Consistent marginals for the compass ladder in a field

Each cell n ∈ ℤ has two spins ½, with Pauli matrices (Xₙ, Yₙ, Zₙ) and (X′ₙ, Y′ₙ, Z′ₙ), and

H = Σₙ [−XₙXₙ₊₁ − X′ₙX′ₙ₊₁ + ZₙZ′ₙ − 0.5 (Zₙ + Z′ₙ)].

Bound the ground-state energy per cell, e, by requiring a cluster's density matrix to look translation invariant.

Gaps and percentages come from the printed, rounded numbers, unless stated otherwise.

On the consecutive sites 1, 1′, 2, 2′, 3 (written 1…3), sharing each term equally among its copies gives

K = −(1/2) (X₁X₂ + X₂X₃) − X′₁X′₂ + (1/2) (Z₁Z′₁ + Z₂Z′₂) − (1/6) (Z₁ + Z₂ + Z₃) − (1/4) (Z′₁ + Z′₂),

whose translates add up to H. The sectors of K begin at −2.3088 for even parity of the number of steps down from all spins up and −2.230 for odd. So e ≥ −2.3088 (bounds are verified and rounded outwards). Averaged over translations, the true state has the same reduced density matrix (marginal) on sites 1, 1′, 2 and on 2, 2′, 3, and minimizing ⟨K⟩ under that condition raises the bound to −2.2313. To see what matters, each row below requires one more operator to have the same mean on all its copies in the cluster. Each was picked for its gain and simplicity, from up to 13 tried at that step.

operator | copies' means in the previous optimal density matrix | e ≥ | part of the full gain so far | lost if only this row is dropped (from unrounded values)
Zₙ | −0.05, −0.03, 0.52 | −2.2538 | 71% | 21%
Z′ₙZₙ₊₁ | −0.23, −0.03 | −2.24431 | 83% | 19%
XₙXₙ₊₁ | 0.896, 0.938 | −2.2374 | 92% | 3%
YₙZ′ₙYₙ₊₁ | 0.01, 0.11 | −2.2334 | 97% | 4%
ZₙZ′ₙ | −0.251, −0.223 | −2.2328 | 98% | 0.8%

The multipliers of these conditions add terms that cancel between translates. Rounded, they give the certificate

K′ = −0.72 X₁X₂ − 0.28 X₂X₃ − X′₁X′₂ + 0.46 Z₁Z′₁ + 0.54 Z₂Z′₂ − 0.2 Z₁ − 0.28 Z₂ − 0.02 Z₃ − 0.25 Z′₁ − 0.25 Z′₂ − 0.08 Z′₁Z₂ + 0.08 Z′₂Z₃ − 0.08 Y₁Z′₁Y₂ + 0.08 Y₂Z′₂Y₃.

The sectors of K′ begin at −2.232 for even parity and −2.23631 for odd. So e ≥ −2.2364. The last row's −2.2328 uses the multipliers before rounding, and the full −2.2313 uses all the conditions, in separate certificates.

Matrix-product states of bond dimension χ give e ≤ −2.2020 (χ = 2) and −2.2023 (χ = 4 to 32). The best product state found has −2.0833, so the correlation energy is about 0.1190. The table's three lower bounds impose no condition, equal means for the terms of H, and equal marginals. The gap from the third to −2.2023 is given relative to the correlation energy.

best cluster tried of each length | states | no condition | terms of H | marginals | gap | time
1…2′ | 16 | −2.324 | −2.324 | −2.324 | 102% | 0.3 s
1…3 | 32 | −2.3088 | −2.251 | −2.2313 | 24% | 0.02 s
1′…4 | 64 | −2.300 | −2.230 | −2.219 | 14% | 0.04 s
1…4 | 128 | −2.2531 | −2.2111 | −2.2081 | 4.9% | 0.09 s
1…4′ | 256 | −2.225 | −2.2084 | −2.2081 | 4.9% | 0.8 s

Hence −2.2081 ≤ e ≤ −2.2023. The lower bound comes from the marginals on sites 1…4′, by a separate certificate that is not printed. On sites 1…4′, operators outside H close 5% of the gap left at −2.2084.

uncertified mean | optimum on 5 spins | on 8 | trial state
XₙXₙ₊₁ | 0.920 | 0.911 | 0.917
X′ₙX′ₙ₊₁ | 0.901 | 0.911 | 0.917
ZₙZ′ₙ | −0.195 | −0.234 | −0.216
Zₙ | 0.209 | 0.151 | 0.152
Z′ₙ | 0.222 | 0.151 | 0.152
Z′ₙZₙ₊₁ | −0.195 | −0.005 | 0.014
YₙZ′ₙYₙ₊₁ | 0.115 | −0.016 | 0.003

The optimum has entropy under 0.01 bits on sites 1…3 but 1.88 on 1, 1′, 2, a drop that no translation-invariant state can have. On 1…4′ the drop is 1.9 bits.

With coefficient g on O = Zₙ + Z′ₙ, equal marginals within sites 1…4 and freshly optimized trial states with χ ≤ 16 give:

g | e ≥ | e ≤ | product state | gap | ⟨O⟩ at the optimum | in the trial state
−0.25 | −2.1532 | −2.1457 | −2.0208 | 6.0% | 0.141 | 0.150
−0.5 | −2.2081 | −2.2023 | −2.0833 | 4.9% | 0.302 | 0.304
−0.75 | −2.3066 | −2.2982 | −2.1875 | 7.6% | 0.491 | 0.465
−1 | −2.457 | −2.435 | −2.333 | 22% | 0.713 | 0.637
−1.5 | −2.920 | −2.849 | −2.750 | 72% | 1.129 | 1.034